Random springs in a harmonic lattice of corner-sharing octahedra: the zero-point energy

Atoms of mass 1 on an infinite lattice of corner-sharing octahedra move in three dimensions. A spring along the unit vector d costs ½K(d·(x_i − x_j))², with K = 1 to first neighbours (4 springs per atom). Independently, with probability 1/2, each spring has its stiffness multiplied by 3.
Bound the quantum ground-state energy per atom, e, with ħ = 1.

Bounds and ranges, including those in percent, are rounded outwards (lower ends down, upper ends up). Gaps and other percentages come from the printed bounds.

Let ξ = 1 or 3 be the factor on a spring's stiffness, so that ξ_k = ⟨ξᵏ⟩ = 2, 5, 14, 41, 122. With D the force-constant matrix in mass-weighted coordinates, e = ½ tr √D per atom. This is 2.2642 to 2.2679 if every ξ = 1, and 3.9218 to 3.9281 if every ξ = 3. It is jointly concave in the ξ's and, as a trace norm, jointly convex in their square roots. By Jensen's inequality, the uniform crystal with ξ = 2 gives e ≤ 3.208, and that with ξ = 1.866 ≤ ⟨√ξ⟩² gives e ≥ 3.093. The latter is also the energy of two pure domains, up to rounding.

At most μ₀ = 3 modes per atom can have ω > 0. The moments μ_k = tr Dᵏ per atom are sums over closed walks on the springs. Staying on one has the weight K(1/m_i + 1/m_j), and stepping to another at the same atom ±K/m times the cosine of their angle. Using one spring j times brings a factor ξ_j:
μ₁ = 8ξ₁ = 16
μ₂ = 16ξ₂ + 16ξ₁² = 144
μ₃ = 32ξ₃ + 96ξ₁ξ₂ + 26ξ₁³ = 1616
μ₄ = 64ξ₄ + 256ξ₁ξ₃ + 138ξ₂² + 316ξ₁²ξ₂ + 50ξ₁⁴ = 20362
μ₅ = 128ξ₅ + 640ξ₁ξ₄ + 740ξ₂ξ₃ + 1060ξ₁²ξ₃ + (2245/2)ξ₁ξ₂² + 895ξ₁³ξ₂ + (265/2)ξ₁⁵ = 275421

Now 2e sums ω over the modes, and μ_k sums ω²ᵏ. By Hölder's inequality, e ≤ ½√(μ₀μ₁) ≤ 3.465 and e ≥ ½√(μ₁³/μ₂) ≥ 2.666. Polynomials that are nonnegative for ω ≥ 0 and have no odd power beyond ω, summed over the modes, do better:
(ω − 1.5)²(ω − 3.5)²(ω² + 10ω + 30.25) = ω⁶ − 34.25ω⁴ + 576.4375ω² − 1312.5ω + 833.765625 ≥ 0, so 2625e ≤ 833.765625μ₀ + 576.4375μ₁ − 34.25μ₂ + μ₃, or e ≤ 3.204.
ω(ω − 2)²(ω − 4)²(11ω³ + 132ω² + 556ω + 864) = 11ω⁸ − 456ω⁶ + 6576ω⁴ − 47360ω² + 55296ω ≥ 0, so 110592e ≥ 47360μ₁ − 6576μ₂ + 456μ₃ − 11μ₄, or e ≥ 2.927.

Such polynomials with n double roots need the moments up to μ_2n, and the best roots are Gauss nodes. The moments are exact, from an expansion in the fluctuations of ξ with the listed number of terms.
n | μ_2n/μ_(2n−1) | terms | e ≥ | e ≤ | gap/upper bound | seconds from n − 1 to n
2 | 12.6 | 4161 | 2.963 | 3.203 | 7.5% | 0.007
3 | 14.2 | 53847 | 3.052 | 3.158 | 3.4% | 0.06
4 | 15.1 | 670299 | 3.088 | 3.145 | 1.8% | 1
The moments haven't caught up with the lower bound from uniform crystals, and 3.093 ≤ e ≤ 3.145.

The random mixture lies at most 1.7% above two pure domains. At other probabilities, with n = 3 or the domains for the lower bound:
probability | μ₁ | μ₂ | e ≥ | e ≤ | excess over domains
0.1 | 9.6 | 51.84 | 2.429 (domains) | 2.467 | at most 1.6%
0.25 | 12 | 84 | 2.678 (domains) | 2.733 | at most 2.1%
0.75 | 20 | 212 | 3.507 (domains) | 3.564 | at most 1.7%
0.9 | 22.4 | 256.64 | 3.756 (domains) | 3.797 | at most 1.1%